Anisotropic Rabi model: bounds on ⟨a†a⟩

A doublet (σz = ±1, σ₊ = σ₋† = |↑⟩⟨↓|) couples to an untruncated oscillator a. In units of a's quantum,
H = a†a + 0.1σz + 0.4(aσ₊ + a†σ₋) + 1.5(a†σ₊ + aσ₋).
Enclose ⟨a†a⟩ in the lowest of the states that H connects to |0,↓⟩ (no quanta).

Bounds are rounded outwards (lower ones down, upper ones up), and pivots are rounded down. Widths come from the printed numbers.

aσ₊ annihilates |0,↓⟩, and a†σ₊ and a†σ₋ alternately generate |0,↓⟩, |1,↑⟩, |2,↓⟩, |3,↑⟩, |4,↓⟩, …. In this chain d(n) = ⟨n|H|n⟩ and β(n) = ⟨n−1|H|n⟩², counting sites from 0.
|2j,↓⟩: d(2j) = 2j − 0.1, β(2j) = 0.16(2j).
|2j+1,↑⟩: d(2j+1) = (2j+1) + 0.1 = 2j + 1.1, β(2j+1) = 2.25(2j+1).
Thus d = −0.1, 1.1, 1.9, 3.1, 3.9, 5.1, 5.9, 7.1, … and β = 0, 2.25, 0.32, 6.75, 0.64, 11.25, 0.96, 15.75, ….

The lowest state is a trial state for H + εa†a, whose lowest level therefore obeys E(ε) ≤ E(0) + ε⟨a†a⟩. So E(0) is needed from above, and E(±ε) from below. The state ψ = (50, −36, 14, −9, 2, −1) has Σψ² = 4078 and Σdψ² = −250 + 1425.6 + 372.4 + 251.1 + 15.6 + 5.1 = 1819.8, and the links subtract 2(1800√2.25 + 504√0.32 + 126√6.75 + 18√0.64 + 2√11.25) ≥ 6667.14, so ⟨H⟩ ≤ (1819.8 − 6667.14)/4078 ≤ −1.1886. Its own value of a†a, (1296 + 392 + 243 + 16 + 5)/4078 ≈ 0.479, is no bound.

For ε = 0.05, d(2j) = 2.1j − 0.1 and d(2j+1) = 2.1j + 1.15. For any weight q > 0, a link can lower the energy by at most qψ(n)² + (β/q)ψ(n−1)², by a completed square. So H ≥ diag R, with R(n) = d(n) − q(n) − β(n+1)/q(n+1) and q(0) = 0. The weights q(2j) = 0.5(2j) and q(2j+1) = 0.75(2j+1) give
R(2j) = 2.1j − 0.1 − 0.5(2j) − 3 = 1.1j − 3.1,
R(2j+1) = 2.1j + 1.15 − 0.75(2j+1) − 0.32 = 0.6j + 0.08.
Beyond site 5, R(n) ≥ R(6) = 0.2 ≥ x = −1.1656, so there the pivots of H − x, eliminated inwards by p(n) = d(n) − x − β(n+1)/p(n+1), are at least q(n). From q(6) = 3, rounding down:
p(5): 6.5156 − 0.96/3 → 6.1956
p(4): 5.2656 − 11.25/6.1956 → 3.4497
p(3): 4.4156 − 0.64/3.4497 → 4.23
p(2): 3.1656 − 6.75/4.23 → 1.5698
p(1): 2.3156 − 0.32/1.5698 → 2.1117
p(0): 1.0656 − 2.25/2.1117 → 0.0001
All are positive, so E(0.05) ≥ −1.1656.

For ε = −0.05, d(2j) = 1.9j − 0.1 and d(2j+1) = 1.9j + 1.05. The same q gives R(2j) = 0.9j − 3.1 and R(2j+1) = 0.4j − 0.02. Beyond site 5, R(n) ≥ R(6) = −0.4 ≥ x = −1.2145, and from q(6) = 3:
p(5): 6.0645 − 0.96/3 → 5.7445
p(4): 4.9145 − 11.25/5.7445 → 2.9561
p(3): 4.1645 − 0.64/2.9561 → 3.9479
p(2): 3.0145 − 6.75/3.9479 → 1.3047
p(1): 2.2645 − 0.32/1.3047 → 2.0192
p(0): 1.1145 − 2.25/2.0192 → 0.0001
So E(−0.05) ≥ −1.2145.

Hence ⟨a†a⟩ ≥ (−1.1656 + 1.1886)/0.05 = 0.46 and ⟨a†a⟩ ≤ (−1.1886 + 1.2145)/0.05 = 0.518. With more digits in the energies, and ⟨a†a⟩ ≈ 0.486 as the scale:
last site kept | ε | lower | upper | width/⟨a†a⟩
2 | ±0.1 | −1.92 | 4.45 | 13
2 | ±0.01 | −29.5 | 32.1 | 127
2 | ±0.001 | −306 | 309 | 1265
5 | ±0.1 | 0.449 | 0.540 | 0.19
5 | ±0.01 | 0.470 | 0.503 | 0.068
5 | ±0.001 | 0.37 | 0.61 | 0.49
10 | ±0.1 | 0.450 | 0.538 | 0.18
10 | ±0.01 | 0.4821 | 0.4907 | 0.018
10 | ±0.001 | 0.48587 | 0.48673 | 0.0018

The curvature −E″(0) ≈ 0.85 adds about 0.85|ε| to the width at small ε, while errors in the energies are divided by |ε|. From the row with last site 10 and ε = ±0.001, 0.48587 ≤ ⟨a†a⟩ ≤ 0.48673.